A trapped particle with a non-parabolic dispersion

(a) A particle in three dimensions has the energy K + 9r², with ħ = 1 and K = 81p² + 54/(1 + p²)², where p is the size of its momentum. Enclose its lowest level with angular momentum ℓ = 1, written 9E₀.
(b) As in (a), with K = 81p² + 90/(1 + p²)².

Bounds are rounded outwards (lower ones down, upper ones up). Gaps and percentages come from the rounded numbers as printed.

(a) In momentum space the trap acts as the kinetic energy and K as the potential. Renaming p as r and dividing by 9 gives H = −∇² + V. Here V = 9r² + 6/(1 + r²)². Writing ψ = rYf(r), with Y a spherical harmonic, makes f a radial function in 5 dimensions, with ∇²f = f″ + 4f′/r and weight r⁴. Put y = 1/(1 + r²) ∈ (0, 1], so that y′ = −2ry², r² = 1/y − 1 and V = 9/y − 9 + 6y².

For real W(r), integrating ‖f′ + Wf‖² by parts gives H = A†A + U, with A = d/dr + W and U = V + div W − W², where div W = W′ + 4W/r. As A†A ≥ 0, E₀ ≥ inf U, and a number lies under U if the difference can be written with no negative term.

With W = ar, U = (9 − a²)/y + a² + 5a − 9 + 6y², and inf U is largest near a = 2.70. For W = 8r/3,
  div W = 40/3 and W² = 64/(9y) − 64/9
  U = 17/(9y) + 103/9 + 6y²
  y(U − 50/3) = 17/9 − 47y/9 + 6y³ = 6y(y − 1/2)² + 6(y − 121/216)² + 47/7776 ≥ 0
so E₀ ≥ 50/3 > 16.66.

With W = r(a + by²), U = (9 − a²)/y + a² + 5a − 9 − 2aby + (2ab + b + 6)y² + (4b − b²)y³ + b²y⁴, and inf U is largest near a = 2.86 and b = −0.657. For W = r(143/50 − 16y²/25),
  div W = 143/10 − 16y²/25 − 64y³/25 and W² = 20449/(2500y) − 20449/2500 − 2288y/625 + 2288y²/625 + 256y³/625 − 256y⁴/625
  U = 2051/(2500y) + 33699/2500 + 2288y/625 + 1062y²/625 − 1856y³/625 + 256y⁴/625
  y(U − 851/50) = 2051/2500 − 8851y/2500 + 2288y²/625 + 1062y³/625 − 1856y⁴/625 + 256y⁵/625 = (y − 1/2)²[(1 − y)[y(1344/625 − 256y/625) + 1946/625] + 759/5000] + (361/5000)(y − 9/38)² ≥ 0
so E₀ ≥ 851/50 = 17.02.

Upper bound. The mean energy of any trial state is at least E₀. The state f = y^a has ⟨yⁿ⁺¹⟩/⟨yⁿ⟩ = (4a + 2n − 5)/(2(2a + n)), and kinetic energy 5a(4a − 5)/(2(2a + 1)). So ⟨H⟩ = 5a(4a − 5)/(2(2a + 1)) + 18(2a − 1)/(4a − 7) − 9 + 3(4a − 5)(4a − 3)/(4a(2a + 1)), which has a minimum near a = 3.18, and a = 3 gives E₀ ≤ 15/2 + 18 − 9 + 9/4 = 75/4 = 18.75.

A more flexible state does better. Take f = (1 − y)φ with φ = y⁴, so that f′/φ = r(10y² − 8y). Averaging over the normalized φ², ⟨yⁿ⁺¹⟩/⟨yⁿ⟩ = (2n + 11)/(2(n + 8)), so ⟨1/y⟩ = 14/9, ⟨y⟩ = 11/16, ⟨y²⟩ = 143/288, ⟨y³⟩ = 143/384 and ⟨y⁴⟩ = 221/768. Then
  norm = ⟨1 − 2y + y²⟩ = 1 − 11/8 + 143/288 = 35/288
  kinetic = ⟨64y − 224y² + 260y³ − 100y⁴⟩ = 44 − 1001/9 + 9295/96 − 5525/192 = 475/576
  potential = ⟨9/y − 27 + 27y − 3y² − 12y³ + 6y⁴⟩ = 14 − 27 + 297/16 − 143/96 − 143/32 + 221/128 = 511/384
and E₀ ≤ (475/576 + 511/384)/(35/288) = 2483/140 < 17.74.

So 17.02 ≤ E₀ ≤ 17.74, a gap of 6.4% of the height above the bottom of the well (11.2). Numerically (uncertified) E₀ ≈ 17.106. On the same scale the lower bounds 16.66 and 17.02 miss it by 4.0% and 0.77%, and the upper bounds 18.75 and 17.74 by 15% and 5.7%.

(b) Here V = 9r² + 10/(1 + r²)². Put y = 1/(1 + r²) ∈ (0, 1], so that y′ = −2ry², r² = 1/y − 1 and V = 9/y − 9 + 10y².

With W = ar, U = (9 − a²)/y + a² + 5a − 9 + 10y², and inf U is largest near a = 2.54. For W = 5r/2,
  div W = 25/2 and W² = 25/(4y) − 25/4
  U = 11/(4y) + 39/4 + 10y²
  y(U − 709/40) = 11/4 − 319y/40 + 10y³ = 10y(y − 11/20)² + 11(y − 1/2)² ≥ 0
so E₀ ≥ 709/40 > 17.72.

With W = r(a + by²), U = (9 − a²)/y + a² + 5a − 9 − 2aby + (2ab + b + 10)y² + (4b − b²)y³ + b²y⁴, and inf U is largest near a = 2.79 and b = −1.13. For W = r(111/40 − 11y²/10),
  div W = 111/8 − 11y²/10 − 22y³/5 and W² = 12321/(1600y) − 12321/1600 − 1221y/200 + 1221y²/200 + 121y³/100 − 121y⁴/100
  U = 2079/(1600y) + 20121/1600 + 1221y/200 + 559y²/200 − 561y³/100 + 121y⁴/100
  y(U − 1463/80) = 2079/1600 − 9139y/1600 + 1221y²/200 + 559y³/200 − 561y⁴/100 + 121y⁵/100 = (y − 1/2)²[(1 − y)[y(319/100 − 121y/100) + 2039/400] + 7/160] + (5/32)(y − 3/10)² ≥ 0
so E₀ ≥ 1463/80 > 18.28.

Upper bound. The state f = y^a has ⟨yⁿ⁺¹⟩/⟨yⁿ⟩ = (4a + 2n − 5)/(2(2a + n)), and kinetic energy 5a(4a − 5)/(2(2a + 1)). So ⟨H⟩ = 5a(4a − 5)/(2(2a + 1)) + 18(2a − 1)/(4a − 7) − 9 + 5(4a − 5)(4a − 3)/(4a(2a + 1)), which has a minimum near a = 3.11, and a = 3 gives E₀ ≤ 15/2 + 18 − 9 + 15/4 = 81/4 = 20.25.

A more flexible state does better. Take f = (1 − y)φ with φ = y⁴, so that f′/φ = r(10y² − 8y). Averaging over the normalized φ², ⟨yⁿ⁺¹⟩/⟨yⁿ⟩ = (2n + 11)/(2(n + 8)), so ⟨1/y⟩ = 14/9, ⟨y⟩ = 11/16, ⟨y²⟩ = 143/288, ⟨y³⟩ = 143/384 and ⟨y⁴⟩ = 221/768. Then
  norm = ⟨1 − 2y + y²⟩ = 1 − 11/8 + 143/288 = 35/288
  kinetic = ⟨64y − 224y² + 260y³ − 100y⁴⟩ = 44 − 1001/9 + 9295/96 − 5525/192 = 475/576
  potential = ⟨9/y − 27 + 27y + y² − 20y³ + 10y⁴⟩ = 14 − 27 + 297/16 + 143/288 − 715/96 + 1105/384 = 1715/1152
and E₀ ≤ (475/576 + 1715/1152)/(35/288) = 533/28 < 19.04.

So 18.28 ≤ E₀ ≤ 19.04, a gap of 7.8% of the height above the bottom of the well (9.80). Numerically (uncertified) E₀ ≈ 18.418. On the same scale the lower bounds 17.72 and 18.28 miss it by 7.1% and 1.4%, and the upper bounds 20.25 and 19.04 by 19% and 6.3%.